Onsager's bound for 7 ions in a round harmonic trap

7 classical point ions move in three dimensions: 4 of kind A (charge q = 1, stiffness s = 1) and 3 of kind B (charge q = 1, stiffness s = 4). A pair at distance r has the energy qq′/r, and the trap gives each particle qsρ²/2, where ρ is its distance from the centre. Enclose the lowest energy E₀.

Bounds are rounded outwards (lower ones down, upper ones up). Percentage gaps come from the printed bounds.

Onsager's idea is to smear each charge over a ball of radius a. By Newton's theorem that can only lower the repulsions, and it adds the self-energy 3q²/(5a). The result is a charged fluid, whose energy is convex in its density, so it can't lie below the fluid's equilibrium.

The fluid. A layer that encloses the charge y balances at ρ³ = y/s, and adds (3/2)(sy²)^(1/3) per unit charge, whose integral is 0.9(sy⁵)^(1/3). Stiffer kinds lie inside, with empty gaps between them.
kind | y | ρ | energy
B | 0 to 3 | 0 to 0.909 | 8.915
A | 3 to 7 | 1.442 to 1.913 | 17.437
The total is 26.352.

Smearing also raises a particle's trap energy by (3/10)qsa². The two costs are least at a³ = q/s, when the ball has the fluid's density, and then total 0.9q²/a. The table uses the unrounded a.
kind | a | cost each | cost in all
A | 1 | 0.9 | 3.600
B | 0.63 | 1.42866 | 4.286
Subtracting 7.886 gives E₀ ≥ 18.46.

The best of 300 numerical descents gives 18.46 ≤ E₀ ≤ 19.72. Its particles lie at these ρ:
kind | fluid | crystal | 2a | median distance to the nearest particle of any kind
A | 1.44–1.91 | 4 at 1.53–1.54 | 2.00 | 1.44
B | 0.00–0.91 | 3 at 0.56 | 1.26 | 0.95

Overlapping balls account for 2.3% of the gap (uncertified, from unrounded values): 9 AB pairs within 1.63, the closest at 1.44 (0.2%) and 3 BB pairs within 1.26, the closest at 0.95 (2.1%). The rest is the smeared crystal's energy above the fluid's. Relative to the correlation energy, 6.632, by which the crystal undercuts the 26.352 of the fluid, the gap is 19%. Other shapes, each at its best size, do no better:
smearing | lower bound | gap
hollow spheres | 18.07 | 25%
Gaussian clouds | 18.19 | 23%
balls of one radius, 0.759 | 18.05 | 25%

By the virial theorem the trap holds a third of E₀, so in any ground state its energy is between 6.15 and 6.58.